Do the charges −1, −1.05 and 1.1 bind at masses 1, 1 and 1/2?

In the 3D continuum (ħ = 1), three particles with masses 1, 1 and 1/2 and charges −1, −1.05 and 1.1 have
H = p₁²/2 + p₂²/2 + p₃² + 1.05/r₁₂ − 1.1/r₁₃ − 1.155/r₂₃.
E is the bottom of the spectrum at zero total momentum, with no exchange symmetry imposed.

Final and intermediate bounds are rounded outwards (lower ones down, upper ones up), with their coefficients rounded in the safe direction and the limit on ε down. Percentages come from the printed numbers.

1. The threshold. The atom 13 has reduced mass 1/3 and energy −121/600 and the atom 23 has reduced mass 1/3 and energy −0.2223375, so binding means E < −0.2223375. Far away, particle 1 feels −1/(20r), which guarantees some binding but not how much.

2. One exponential. Any state's mean energy bounds E from above. Put r₁₂ = x + y, r₁₃ = x + z, r₂₃ = y + z, with volume r₁₂r₁₃r₂₃ dx dy dz. For the weight exp(−αx − βy − γz), let Π = αβγ. In units of 1/Π³, the overlap (the integral of 1) is 2(α + β + γ)(αβ + αγ + βγ) − 4Π, and the integral of 1/r₁₂ is 2α²β² + (α + β + γ)Π. By parts, ψ = e^(−F) has ⟨p²⟩ = ⟨∇²F⟩/2. Between two exponentials with exponents a, b and a′, b′ at a particle, its p² gives (a + b)(a′ + b′) − (ab′ + a′b)(1 − cos θ), with θ the angle there, and the integral of 1 − cos θ₁ is 4α²(β + γ). Take ψ = exp(−r₁₃/2 − 13r₂₃/2).
ψ² has (α, β, γ) = (1, 13, 14), Π = 182 and overlap 2·28·209 − 4·182 = 10976. 1/r₁₂ gives 2·13² + 5096 = 5434, 1/r₁₃ gives 2·14² + 5096 = 5488 and 1/r₂₃ gives 2·182² + 5096 = 71344.
Then p₁² gives (1/2)·5488 = 2744, p₂² gives (13/2)·71344 = 463736 and p₃² gives (1/2)·5488 + (13/2)·71344 = 466480. The kinetic energy is (1/2)·2744 + (1/2)·463736 + 466480 = 699720 and the net attraction is −1.05·5434 + 1.1·5488 + 1.155·71344 = 82733.42.
Multiplying the exponents by λ gives ⟨H⟩ ≤ 63.75λ² − 7.53766λ. At λ ≈ 0.05912, E ≤ −7.53766²/(4·63.75) ≤ −0.22280. That is 0.21% below −0.2223375.

3. Two exponentials. Take ψ = φ + 0.9χ, with φ = exp(−r₁₂ − 2r₁₃ − 11r₂₃) and χ = exp(−11r₁₃ − 4r₂₃).
φ² has (α, β, γ) = (6, 24, 26), Π = 3744 and overlap 2·56·924 − 4·3744 = 88512. 1/r₁₂ gives 2·144² + 209664 = 251136, 1/r₁₃ gives 2·156² + 209664 = 258336 and 1/r₂₃ gives 2·624² + 209664 = 988416.
Then p₁² gives 251136 + 2·258336 = 767808, p₂² gives 251136 + 11·988416 = 11123712 and p₃² gives 2·258336 + 11·988416 = 11389248. The kinetic energy is (1/2)·767808 + (1/2)·11123712 + 11389248 = 17335008 and the net attraction is −1.05·251136 + 1.1·258336 + 1.155·988416 = 1162097.28.
φχ has (α, β, γ) = (14, 16, 28), Π = 6272 and overlap 2·58·1064 − 4·6272 = 98336. 1/r₁₂ gives 2·224² + 363776 = 464128, 1/r₁₃ gives 2·392² + 363776 = 671104 and 1/r₂₃ gives 2·448² + 363776 = 765184. The three 1 − cos θ give 34496, 43008 and 94080.
Then p₁² gives 33·98336 − 11·34496 = 2865632, p₂² gives 48·98336 − 4·43008 = 4548096 and p₃² gives 195·98336 − 129·94080 = 7039200. The kinetic energy is (1/2)·2865632 + (1/2)·4548096 + 7039200 = 10746064 and the net attraction is −1.05·464128 + 1.1·671104 + 1.155·765184 = 1134667.52.
χ² has (α, β, γ) = (22, 8, 30), Π = 5280 and overlap 2·60·1076 − 4·5280 = 108000. 1/r₁₂ gives 2·176² + 316800 = 378752, 1/r₁₃ gives 2·660² + 316800 = 1188000 and 1/r₂₃ gives 2·240² + 316800 = 432000.
Then p₁² gives 11·1188000 = 13068000, p₂² gives 4·432000 = 1728000 and p₃² gives 11·1188000 + 4·432000 = 14796000. The kinetic energy is (1/2)·13068000 + (1/2)·1728000 + 14796000 = 22194000 and the net attraction is −1.05·378752 + 1.1·1188000 + 1.155·432000 = 1408070.4.
Relative to φ², the other two have the weights 1.8·(117/196)³ ≈ 0.3828793 and 0.81·(39/55)³ ≈ 0.2887957. The sums are about 157352.8 for the norm, 27858990 for the kinetic energy and 2003183 for the attraction.
Multiplying the exponents by λ gives ⟨H⟩ ≤ 177.048λ² − 12.7305λ. At λ ≈ 0.03595, E ≤ −12.7305²/(4·177.048) ≤ −0.22884.

Result: E ≤ −0.22884. The system is bound by at least 0.22884 − 0.2223375 ≥ 0.00650, or about 2.9% of the atom's binding energy. A large basis gives −0.23540 (uncertified), so the proof finds about 50% of the binding.
Step 3's state has ⟨1/r₁₂⟩ ≤ 0.123, ⟨1/r₁₃⟩ ≈ 0.196 and ⟨1/r₂₃⟩ ≈ 0.321. So it stays below −0.2223375 while the coefficient of 1/r₁₂ is under 1.05 + 0.00650/0.123 ≥ 1.102.

Second case. Three particles with masses 1, 1 and 1/2 and charges −1, −1 and 1.2 have
H = p₁²/2 + p₂²/2 + p₃² + 1/r₁₂ − 1.2/r₁₃ − 1.2/r₂₃.

1. The threshold. The atom 13 has reduced mass 1/3 and energy −0.24, so binding means E < −0.24. Far away, particle 2 feels −1/(5r), which guarantees some binding but not how much.

2. One exponential. Take ψ = exp(−r₁₃/2 − r₂₃/2).
ψ² has (α, β, γ) = (1, 1, 2), Π = 2 and overlap 2·4·5 − 4·2 = 32. 1/r₁₂ gives 2·1² + 8 = 10, 1/r₁₃ gives 2·2² + 8 = 16 and 1/r₂₃ gives 2·2² + 8 = 16.
Then p₁² gives (1/2)·16 = 8, p₂² gives (1/2)·16 = 8 and p₃² gives (1/2)·16 + (1/2)·16 = 16. The kinetic energy is (1/2)·8 + (1/2)·8 + 16 = 24 and the net attraction is −10 + 1.2·16 + 1.2·16 = 28.4.
Multiplying the exponents by λ gives ⟨H⟩ ≤ 0.75λ² − 0.8875λ. At λ ≈ 0.5917, E ≤ −0.8875²/(4·0.75) ≤ −0.26255. That is 9.4% below −0.24.

3. Two exponentials. Take ψ = φ + χ, with φ = exp(−r₁₂ − 10r₁₃ − 3r₂₃) and χ = exp(−r₁₂ − 3r₁₃ − 10r₂₃).
φ² has (α, β, γ) = (22, 8, 26), Π = 4576 and overlap 2·56·956 − 4·4576 = 88768. 1/r₁₂ gives 2·176² + 256256 = 318208, 1/r₁₃ gives 2·572² + 256256 = 910624 and 1/r₂₃ gives 2·208² + 256256 = 342784.
Then p₁² gives 318208 + 10·910624 = 9424448, p₂² gives 318208 + 3·342784 = 1346560 and p₃² gives 10·910624 + 3·342784 = 10134592. The kinetic energy is (1/2)·9424448 + (1/2)·1346560 + 10134592 = 15520096 and the net attraction is −318208 + 1.2·910624 + 1.2·342784 = 1185881.6.
φχ has (α, β, γ) = (15, 15, 26), Π = 5850 and overlap 2·56·1005 − 4·5850 = 89160. 1/r₁₂ gives 2·225² + 327600 = 428850, 1/r₁₃ gives 2·390² + 327600 = 631800 and 1/r₂₃ gives 2·390² + 327600 = 631800. The three 1 − cos θ give 36900, 36900 and 81120.
Then p₁² gives 44·89160 − 13·36900 = 3443340, p₂² gives 44·89160 − 13·36900 = 3443340 and p₃² gives 169·89160 − 109·81120 = 6225960. The kinetic energy is (1/2)·3443340 + (1/2)·3443340 + 6225960 = 9669300 and the net attraction is −428850 + 1.2·631800 + 1.2·631800 = 1087470.
χ² mirrors φ², so φχ counts with the relative weight (176/225)³ ≈ 0.4786196. The sums are about 131442 for the norm, 20148000 for the kinetic energy and 1706370 for the attraction.
Multiplying the exponents by λ gives ⟨H⟩ ≤ 153.285λ² − 12.9819λ. At λ ≈ 0.04235, E ≤ −12.9819²/(4·153.285) ≤ −0.27486.

Result: E ≤ −0.27486. The system is bound by at least 0.27486 − 0.24 = 0.03486, or about 14.5% of the atom's binding energy. A large basis gives −0.28375 (uncertified), so the proof finds about 80% of the binding.
Step 3's state has ⟨1/r₁₂⟩ ≤ 0.169, ⟨1/r₁₃⟩ ≈ 0.299 and ⟨1/r₂₃⟩ ≈ 0.299. So it stays below −0.24 while the coefficient of 1/r₁₂ is under 1 + 0.03486/0.169 ≥ 1.20. Its symmetry also makes ⟨H⟩ the same for the inverse masses 1 ± ε, whose threshold is −0.72/(3 − ε). Since 3 − 0.72/0.27486 > 0.38, those bind for all ε ≤ 0.38.